Stretching zero-point energy of dimethylcyanamide

Consider the 6 bonds to hydrogen of dimethylcyanamide (SMILES CN(C)C#N), leaving out all other motion: 1 and 2 are C–H (1.102 Å, a = 1.94 Å⁻¹); 3 and 4 are C–H (1.098 Å, a = 1.92 Å⁻¹); 5 and 6 are C–H (1.107 Å, a = 1.98 Å⁻¹). With Δrᵢ a bond's extension and aᵢ its Morse parameter, let xᵢ = aᵢΔrᵢ ∈ ℝ, pᵢ = −i∂/∂xᵢ and yᵢ = 1 − exp(−xᵢ). Wilson's kinetic matrix and B3LYP/def2-SVP force constants, rounded and without couplings under 0.4%, give symmetric matrices g and f. In cm⁻¹, H = p·gp + y·fy, with

p·gp = 68.2(p₁² + p₂²) + 66.8(p₃² + p₄²) + 71.1(p₅² + p₆²) − 3.3(p₁p₃ + p₂p₄) − 3.4(p₁p₅ + p₂p₆ + p₃p₅ + p₄p₆),
y·fy = 35200(y₁² + y₂²) + 37000(y₃² + y₄²) + 32400(y₅² + y₆²) + 560(y₁y₅ + y₂y₆) + 380(y₃y₅ + y₄y₆).

Bound its lowest eigenvalue E. All claims are about this model, not about experiment.

Bounds, including any figure marked "at least", are rounded outwards (lower ones down, upper ones up); within lower bounds, ε and d·η/2 are rounded up, and the bonds' energies down. The percentages below come from the printed numbers.

Uncoupled, each bond would be a Morse oscillator with energy √(gᵢᵢfᵢᵢ) − gᵢᵢ/4, in all 2·1532.350 + 2·1555.432 + 2·1500.000 = 9175.564. Since |2gᵢⱼpᵢpⱼ| ≤ ε(gᵢᵢpᵢ² + gⱼⱼpⱼ²) for ε = |gᵢⱼ|/√(gᵢᵢgⱼⱼ), and likewise for f, paying for the cross terms leaves the shares (0.95, 0.95, 0.95, 0.95, 0.95, 0.95) of the gᵢᵢ and (0.991, 0.991, 0.994, 0.994, 0.985, 0.985) of the fᵢᵢ. So E ≥ 2·1487.15 + 2·1511.85 + 2·1451.32 = 8900.64, and with one quantum in bond 5 the next level is at least 11701.96.

Completing a square with any vector field F(x) gives p·gp ≥ div F − F·g⁻¹F. Take F = N(y − η) for a matrix N with diagonal d, so that div F = Σdᵢ(1 − yᵢ), and put η = f⁻¹d/2. What remains is a quadratic form, and

E ≥ tr N − d·η/2 whenever f − Nᵀg⁻¹N ⪰ 0.

For N = diag(1517.3, 1517.3, 1537.5, 1537.5, 1489.9, 1489.9) that matrix has the pivots 1400, 1400, 1030, 1030, 4.07, 4.07, and E ≥ 9089.4 − 98.00. The choice N = √(gf) makes the matrix vanish. Its trace is half the sum of the harmonic frequencies 3012.5, 3012.5, 3096.8, 3096.8, 3167.2, 3167.2, which before their rounding is at least 9276.604. It has d = (1549.08, 1549.08, 1571.84, 1571.84, 1517.39, 1517.39) and η = (0.0218, 0.0218, 0.0211, 0.0211, 0.0231, 0.0231), whose unrounded values give d·η/2 ≤ 102.060.

From above, take the product of exp(−bᵢ(1 − mᵢ)xᵢ + bᵢyᵢ), with b = (22.72, 22.72, 23.53, 23.53, 21.35, 21.35) and means ⟨y⟩ = m = (0.0218, 0.0218, 0.0211, 0.0211, 0.0231, 0.0231). Its energy is 4537.28 (kinetic) + 4537.31 (variances) + 101.91 (m·fm). Ritz's method multiplies it by polynomials in y. Each distance below is to the best opposite bound, 9174.559563 or 9174.559565, relative to the anharmonic correction 102.060.

method | bound | distance | time
N diagonal | ≥ 8991.40 | 179% | 30 ms
N on bonds that meet (18 entries) | ≥ 9174.544 | 0.015% | 20 ms
N full (36 entries) | ≥ 9174.544 | 0.015% | 9 ms
degree 0 (1 function) | ≤ 9176.6 | 2.0% | 30 ms
degree 2 (28 functions) | ≤ 9174.591 | 0.031% | 40 ms
degree 4 (210 functions) | ≤ 9174.559624 | 6.0×10⁻⁵% | 60 ms
degree 6 (924 functions) | ≤ 9174.559565 | 2.0×10⁻⁶% | 70 ms

Temple's inequality, with the variance 0.003660 at degree 6 and the next level's bound 11701.96, gives E ≥ 9174.559563. That beats the full N. So 9174.559563 ≤ E ≤ 9174.559565 for dimethylcyanamide, and the uncoupled value is too high by at least 1.0.

Forcing some entries of N to zero, and maximizing its trace again, shows what the 5 kinds of pair with the largest |NᵢⱼNⱼᵢ| are worth; the loss is the fall in the lower bound. Couplings are relative to the geometric mean of the diagonal, and the correlation of the y's is the Ritz state's.

pairs | bonds | in g | in f | correlation | loss
(1,3) (2,4) | C–H, C–H | −0.024 | 0 | −0.012 | 75
(3,5) (4,6) | C–H, C–H | −0.025 | 0.005 | −0.015 | 58
(1,5) (2,6) | C–H, C–H | −0.024 | 0.008 | −0.016 | 49
(3,4) | C–H, C–H | 0 | 0 | 0.000 | <0.3
(1,2) | C–H, C–H | 0 | 0 | −1×10⁻¹¹ | <0.3

For other masses, recalculate the full N, and the Ritz value at degree 6 with b and m adapted to the new g. A deuteron on bond 1 makes g₁₁ = 36.75 and 8770.009 ≤ E ≤ 8770.026. A deuteron on bond 3 makes g₃₃ = 35.99 and 8763.741 ≤ E ≤ 8763.758. A deuteron on bond 5 makes g₅₅ = 38.34 and 8779.081 ≤ E ≤ 8779.098. In this model deuterium therefore prefers bond 3 (C–H), by at least 6.2 cm⁻¹.

Gaps and ratios use the printed bounds unless stated. Intermediate decimals and uncertified values are each rounded from full precision. The final lower bound is from Temple's inequality.